A one-dimensional cluster ABC with contact forces

The real line holds one particle A of mass 4, one particle B of mass 1 and one particle C of mass 1. H = Σpᵢ²/2mᵢ + Σgᵢⱼδ(xᵢ − xⱼ) over three pairs (ħ = 1), where g(AB) = −4, g(AC) = −1 and g(BC) = 0. Is ABC stable, and where is the bottom E of its spectrum?

Decimal bounds, including those on the margin of stability, are rounded outwards (lower ones down, upper ones up). Percentages come from the printed bounds.

A pair of reduced mass μ has the cusp exp(−κ|x|), with κ = −μg: κ(AB) = 4 × 4/5 = 16/5, κ(AC) = 1 × 4/5 = 4/5 and κ(BC) = 0 × 1/2 = 0. So AB is bound at −½ × 16/5 × 4 = −32/5 and AC is bound at −½ × 4/5 × 1 = −2/5.

Hall–Post: the internal kinetic energy is the sum of the pairs' relative ones with weights (mᵢ + mⱼ)/6, and each weight divides that pair's energy. That gives E ≥ −(32/5)/(5/6) − (2/5)/(5/6) = −204/25 = −8.1600.

Barta: E is at least the least Hψ/ψ of any positive ψ. The product ψ of the three cusps cancels every δ, and decays in each gap at the rate a = Σκ of the pairs spanning it. With vᵢ = −∂ᵢ ln ψ/mᵢ, the three orderings up to reflection have
ordering | a | v | Hψ/ψ = −Σ½mv² | probability
ABC | 4, 4/5 | −1, 16/5, 4/5 | −2 − 128/25 − 8/25 = −186/25 | 2/5
ACB | 4, 16/5 | −1, 4/5, 16/5 | −2 − 8/25 − 128/25 = −186/25 | 1/10
BAC | 16/5, 4/5 | −16/5, 3/5, 4/5 | −128/25 − 18/25 − 8/25 = −154/25 | 1/2
The least value, in ABC and ACB, proves E ≥ −186/25 = −7.4400. The probabilities go as 1/Πa, and averaging gives E ≤ −34/5 = −6.8000.

The v need not be a gradient. Squaring ∂ᵢ + mᵢvᵢ proves E ≥ −max Σ½mv² whenever the separation speeds of two neighbours, before and after their exchange, add up to at least −2g: 8 for AB, 2 for AC and 0 for BC. The optimum rounds to this, with v reversed and negated in mirror images.
ordering | v | Σ½mv²
ABC | −0.96, 3.05, 0.79 | 6.8065
ACB | −0.96, 0.79, 3.05 | 6.8065
BAC | −3.37, 0.62, 0.87 | 6.8257
In BAC, for instance, BA has 3.99 + 4.01 = 8 with ABC and AC has 0.25 + 1.75 = 2 with BCA. Hence E ≥ −6.8257.

For an upper bound, let the rate in a gap depend freely on the two groups that it separates: a = 3.9 for A–BC, 3.3 for B–AC and 0.83 for C–AB.
ordering | probability, rounded to sum to 1 | v | Σ½mv² | contacts Σga
ABC | 0.4109 | −0.975, 3.07, 0.83 | 6.958 | −15.6
ACB | 0.1034 | −0.975, 0.6, 3.3 | 7.526 | −3.9
BAC | 0.4857 | −3.3, 0.6175, 0.83 | 6.552 | −13.2 − 0.83 = −14.03
The unrounded entries give E ≤ −6.8085, and sums of 3, 8 and 24 such functions give −6.8100, −6.8115 and −6.8117 (0.31 s).

Against E ≤ −6.8117, relative gaps are 20% for Hall–Post, 9.2% for Barta and 0.059% for the unrounded v, whose bound is −6.8157 (20 ms). Uncertified, the optimum's multipliers (and the trial state) give probability 0.476 (0.482) to BAC, 0.416 (0.412) to ABC and 0.108 (0.106) to ACB, while ⟨δ⟩ is 3.20 (3.20) for AB, 0.83 (0.82) for AC and 0.66 (0.67) for BC.

Thresholds are −32/5 for C + AB, −2/5 for B + AC and 0 for A + BC. So ABC is stable, by at least 0.4117 and at most 0.4157, against C + AB.